Bottom of the lowest band, from local energies, in a body-centred cubic lattice with space group Im3̄m

A particle in the infinite continuum has H = −∇² + V, where

V = −0.8 C₁ − 0.5 C₂
C₁ = cos(x + y) + cos(x − y) + cyclic
C₂ = cos 3x cos y + cos 3x cos z + cyclic

Lengths are in units of a/2π and energies of (2πħ/a)²/2m, for a cube of side a. Reciprocal vectors G = (h, j, l) have integer entries with h + j + l even, and |G|² = h² + j² + l². Bound the least energy E₀, which is measured from V's mean. “+ cyclic” adds the two images, under x → y → z → x, of all the terms before it in its sum.

Bounds are rounded outwards (lower ones down, upper ones up). Percentages come from the printed numbers.

Term by term, V ≥ v = −(0.8×6 + 0.5×6) = −7.8. To improve on E₀ ≥ −7.8, write H = (∇ + ∇S)†·(∇ + ∇S) + ε, with S real and periodic. Here ε = V + ∇²S − |∇S|² is the local energy of exp(−S). The first term is nonnegative and annihilates exp(−S), so min ε ≤ E₀ ≤ max ε (Barta).

Build S from C₁ and C₂. Each symmetrized wave C below has −∇²C = tC, so its coefficient in ∇Cᵢ·∇Cⱼ is that in CᵢCⱼ times (tᵢ + tⱼ − t)/2.

wave | t | size at most
C₁ | 2 | 6
C₂ | 10 | 6
C₃ = cos 2x + cos 2y + cos 2z | 4 | 3
C₄ = cos 2x cos y cos z + cyclic | 6 | 3
C₅ = cos(2x + 2y) + cos(2x − 2y) + cyclic | 8 | 6
C₆ = cos 3x cos 2y cos z + cos 3x cos y cos 2z + cyclic | 14 | 6
C₇ = cos 4x + cos 4y + cos 4z | 16 | 3
C₈ = cos 4x cos y cos z + cyclic | 18 | 3
C₉ = cos(3x + 3y) + cos(3x − 3y) + cyclic | 18 | 6
C₁₀ = cos 4x cos 2y + cos 4x cos 2z + cyclic | 20 | 6
C₁₁ = cos 3x cos 3y cos 2z + cyclic | 22 | 3
C₁₂ = cos 4x cos 3y cos z + cos 4x cos y cos 3z + cyclic | 26 | 6
C₁₃ = cos(4x + 4y) + cos(4x − 4y) + cyclic | 32 | 6
C₁₄ = cos 6x + cos 6y + cos 6z | 36 | 3
C₁₅ = cos 6x cos y cos z + cyclic | 38 | 3
C₁₆ = cos 6x cos 2y + cos 6x cos 2z + cyclic | 40 | 6

C₁² = 3 + 2 C₁ + 2 C₃ + 4 C₄ + (1/2) C₅, so |∇C₁|² = 6 + 2 C₁ − 4 C₄ − C₅
C₁C₂ = C₃ + 2 C₄ + (1/2) C₅ + C₂ + C₆ + C₇ + 2 C₈ + (1/2) C₁₀, so ∇C₁·∇C₂ = 4 C₃ + 6 C₄ + C₅ + C₂ − C₆ − 2 C₇ − 6 C₈ − 2 C₁₀
C₂² = 3/2 + (1/2) C₁ + (1/2) C₃ + (1/4) C₅ + C₆ + (1/2) C₉ + (1/2) C₁₀ + C₁₁ + C₁₂ + (1/4) C₁₃ + (1/2) C₁₄ + C₁₅ + (1/4) C₁₆, so |∇C₂|² = 15 + (9/2) C₁ + 4 C₃ + (3/2) C₅ + 3 C₆ + (1/2) C₉ − C₁₁ − 3 C₁₂ − (3/2) C₁₃ − 4 C₁₄ − 9 C₁₅ − (5/2) C₁₆

For S = s₁C₁ + s₂C₂, ε has mean −6 s₁² − 15 s₂², and its terms include C₁ times −0.8 − 2 s₁ − 2 s₁² − 4.5 s₂² and C₂ times −0.5 − 10 s₂ − 2 s₁s₂.

The coefficients −0.4 and −0.05 would make ∇²S cancel V. Tuned for a term-by-term estimate, S = −0.15 C₁ − 0.051 C₂ gives
ε = −0.174015 − 0.5567045 C₁ − 0.0053 C₂ − 0.071604 C₃ − 0.0018 C₄ + 0.0032985 C₅ + 0.007497 C₆ + 0.0306 C₇ + 0.0918 C₈ − 0.0013005 C₉ + 0.0306 C₁₀ + 0.002601 C₁₁ + 0.007803 C₁₂ + 0.0039015 C₁₃ + 0.010404 C₁₄ + 0.023409 C₁₅ + 0.0065025 C₁₆.
The waves add up to at most 4.435 in size, so E₀ ≥ −4.61.

Tuned for the true minimum, S = −0.35 C₁ − 0.032 C₂ gives
ε = −0.75036 − 0.349608 C₁ − 0.2024 C₂ − 0.093696 C₃ + 0.3556 C₄ + 0.098564 C₅ + 0.019328 C₆ + 0.0448 C₇ + 0.1344 C₈ − 0.000512 C₉ + 0.0448 C₁₀ + 0.001024 C₁₁ + 0.003072 C₁₂ + 0.001536 C₁₃ + 0.004096 C₁₄ + 0.009216 C₁₅ + 0.00256 C₁₆.
At (0, 0, π/2), ε ≈ −2.18, and subdivision proves −2.27 ≤ ε ≤ 0.6 everywhere.

Since min ε is concave in S, it can be maximized numerically, and then proved by subdivision. The listed waves join S in order of their terms' sizes in the last ε above. The shortfall is measured from the upper end of −1.8680 ≤ E₀ ≤ −1.8679, which Ritz's method and a Schur complement give in 774 fully symmetric functions (the ground state is positive, so it has that symmetry).

waves in S | rounded coefficients of C₁, C₂ | E₀ ≥ | relative shortfall | time
C₁ and C₂ | −0.35, −0.031 | −2.27 | 22% | 1.6 s
+ C₄, C₅ | −0.43, −0.031 | −2.12 | 13% | 2.3 s
+ C₃, C₈, C₁₀ | −0.40, −0.028 | −1.946 | 4.2% | 0.6 s
+ C₆, C₇, C₁₂, C₁₅, C₁₆ | −0.47, −0.036 | −1.896 | 1.5% | 0.9 s
+ C₉, C₁₁, C₁₃, C₁₄ | −0.48, −0.035 | −1.890 | 1.2% | 0.96 s

The dual of the first row minimizes the energy over densities subject only to the uncertainty relation ⟨−∇²⟩ ≥ ⟨C₁⟩²/⟨6 + 2 C₁ − 4 C₄ − C₅⟩ and those for other mixtures of C₁ and C₂. These means are uncertified:

mean of | relaxed density | ground state
C₁ | 3.8 | 4.0
C₂ | 1.6 | 1.1
−∇² | 1.6 | 1.9

Second-order perturbation theory gives −0.8²×3/2 − 0.5²×(3/2)/10 ≈ −0.9975, which is provably too high, by about 47% of |E₀|.